Lowest energy at 6 flux quanta per cell in a hexagonal lattice with plane group p31m

A spinless charge in the infinite plane has H = (−i∇ − A)² + V, with

V = 0.6 C₁ + 0.2 C₂
C₁ = cos 2x + cos 2y + cos(2x − 2y)
C₂ = sin(3x − 2y) + sin(3x − y) − sin(2x − 3y) − sin(2x + y) − sin(x − 3y) − sin(x + 2y)

The coordinates are the phases bᵢ·r of the cell's reciprocal basis, so ∇² = ∂x² + ∂x∂y + ∂y², with energies in units of ħ²b₁²/2m. Reciprocal vectors G = (h, j) have integer entries, and |G|² = h² + hj + j². Lengths are in units of 1/b₁. The field B = curl A is uniform, and B times the cell's area is 2π × 6. Bound the bottom E₀ of the spectrum.

Bounds are rounded outwards (lower ones down, upper ones up) unless marked ≈, and the factors exp(−X/2) and √(1 − exp(−X)) below are rounded up. Percentages come from the printed numbers.

The cell's area is 4π²/√0.75, so B ≈ 0.82699, and without V the Landau levels are (2n + 1)B. Term by term V ≥ −(0.6×3 + 0.2×6) = −3, and subdividing the cell proves V ≥ v = −1.44. Hence E₀ ≥ B + v ≥ −0.614. By the diamagnetic inequality, E₀ is also at least its value with no field, which plane waves put above −0.133. To mix the two, let K = (−i∇ − A)² ≥ B and write H = 0.7K + (0.3K + V). The bracket is at least the bottom of −0.3∇² + V, which plane waves put above −0.344. So E₀ ≥ 0.7B − 0.344 ≥ 0.234, better than either.

Let P project on the lowest Landau level. It turns a wave exp(iG·r) into exp(−X/2) times a unitary, with X = |G|²/2B. These are the waves of V and V²:

wave | G² | sum of coefficients' sizes ≤ | X | exp(−X/2) ≤
C₁ | 4 | 3 | 2.42 | 0.299
C₂ | 7 | 6 | 4.23 | 0.121
C₃ = cos x + cos y + cos(x − y) | 1 | 3 | 0.6046 | 0.740
C₄ = cos(2x − y) + cos(x − 2y) + cos(x + y) | 3 | 3 | 1.814 | 0.404
C₅ = sin(2x − y) − sin(x − 2y) − sin(x + y) | 3 | 3 | 1.814 | 0.404
C₆ = cos(3x − 2y) + cos(3x − y) + cos(2x − 3y) + cos(2x + y) + cos(x − 3y) + cos(x + 2y) | 7 | 6 | 4.23 | 0.121
C₇ = cos(4x − 2y) + cos(2x − 4y) + cos(2x + 2y) | 12 | 3 | 7.26 | 0.027
C₈ = sin(4x − 3y) + sin(4x − y) − sin(3x − 4y) − sin(3x + y) − sin(x − 4y) − sin(x + 3y) | 13 | 6 | 7.86 | 0.020
C₉ = cos 4x + cos 4y + cos(4x − 4y) | 16 | 3 | 9.67 | 0.008
C₁₀ = sin(5x − 3y) + sin(5x − 2y) − sin(3x − 5y) − sin(3x + 2y) − sin(2x − 5y) − sin(2x + 3y) | 19 | 6 | 11.5 | 0.004
C₁₁ = cos(5x − 4y) + cos(5x − y) + cos(4x − 5y) + cos(4x + y) + cos(x − 5y) + cos(x + 4y) | 21 | 6 | 12.7 | 0.002
C₁₂ = sin(5x − 4y) + sin(5x − y) − sin(4x − 5y) − sin(4x + y) − sin(x − 5y) − sin(x + 4y) | 21 | 6 | 12.7 | 0.002
C₁₃ = cos 5x + cos 5y + cos(5x − 5y) | 25 | 3 | 15.1 | 0.001
C₁₄ = cos(6x − 3y) + cos(3x − 6y) + cos(3x + 3y) | 27 | 3 | 16.3 | 0.001
C₁₅ = cos(6x − 4y) + cos(6x − 2y) + cos(4x − 6y) + cos(4x + 2y) + cos(2x − 6y) + cos(2x + 4y) | 28 | 6 | 16.9 | 0.001

So ‖PVP‖ ≤ 1.8×0.299 + 1.2×0.121 = 0.6834. Each wave leaks out of the level with amplitude √(1 − exp(−X)), so the squared coupling to higher levels is at most (1.8×0.955 + 1.2×0.993)² ≤ 8.48. It's also at most ‖PV²P‖, and
V² = 0.66 + 0.36 C₁ + 0.04 C₃ − 0.04 C₄ − 0.24 C₅ − 0.04 C₆ + 0.32 C₇ − 0.12 C₈ + 0.22 C₉ + 0.12 C₁₀ + 0.04 C₁₁ + 0.12 C₁₂ + 0.04 C₁₃ − 0.04 C₁₄ − 0.02 C₁₅
makes that at most 0.66 + 1.08×0.299 + 0.12×0.74 + 0.12×0.404 + 0.72×0.404 + 0.24×0.121 + 0.96×0.027 + 0.72×0.02 + 0.66×0.008 + 0.72×0.004 + 0.24×0.002 + 0.72×0.002 + 0.12×0.001 + 0.12×0.001 + 0.12×0.001 ≤ 1.50. The two blocks of H are at least B − 0.6834 ≥ 0.1435 and 3B + v ≥ 1.0409. The 2×2 matrix with that diagonal and squared coupling 1.5 gives E₀ ≥ −0.713, which is no improvement. From above, the level's Gaussian state damps each wave by exp(−X). Centred at (1/3, 2/3)π, where C₁ ≈ −1.50 and C₂ ≈ 0, it gives E₀ ≤ 0.747.

The unitaries for (1, 0) and (0, 1) commute up to exp(±2πi × 1/6), so they reduce to 6×6 clock and shift matrices, times phases exp(iθ₁) and exp(iθ₂). Now let P keep N levels. At each θ, Ritz's method gives an upper bound. Any E < (2N + 1)B + v is a lower one if no eigenvalue falls below it on subtracting [PV²P − (PVP)²]/[(2N + 1)B + v − E] (Schur). The best state's energy is stationary in θ, so a grid of half-spacing δ misses it by at most ½Σ|V(G)|(|h| + |j|)²δ² ≈ 17.2δ², an allowance that the lower bounds include.

N | (2N + 1)B + v | E₀ ≥ | E₀ ≤ | width/(B − E₀) | allowance for θ | time
1 | 1.04 | 0.033 | 0.515 | 129% | 0.0016 | 1.5 s
2 | 2.69 | 0.335 | 0.503 | 45% | 0.0016 | 1.7 s
4 | 6.00 | 0.433 | 0.487 | 14% | 0.0016 | 2.6 s
8 | 12.62 | 0.4503 | 0.4532 | 0.77% | 0.0016 | 5.4 s
14 | 22.54 | 0.4506 | 0.4524 | 0.48% | 0.0016 | 12 s

So 0.4506 ≤ E₀ ≤ 0.4524, and the lattice lowers the energy by between 0.3745 and 0.3764. The table's percentages take B − E₀ as 0.3745. The lowest level's upper bound alone finds 83% of the proved 0.3745. At other fields:

flux quanta | B | E₀ | B − E₀
0 | 0 | [−0.133, −0.132] | [0.132, 0.133]
3 | 0.4135 | [0.171, 0.179] | [0.234, 0.243]
6 | 0.82699 | [0.4506, 0.4524] | [0.3745, 0.3764]
12 | 1.65399 | [1.104, 1.105] | [0.548, 0.550]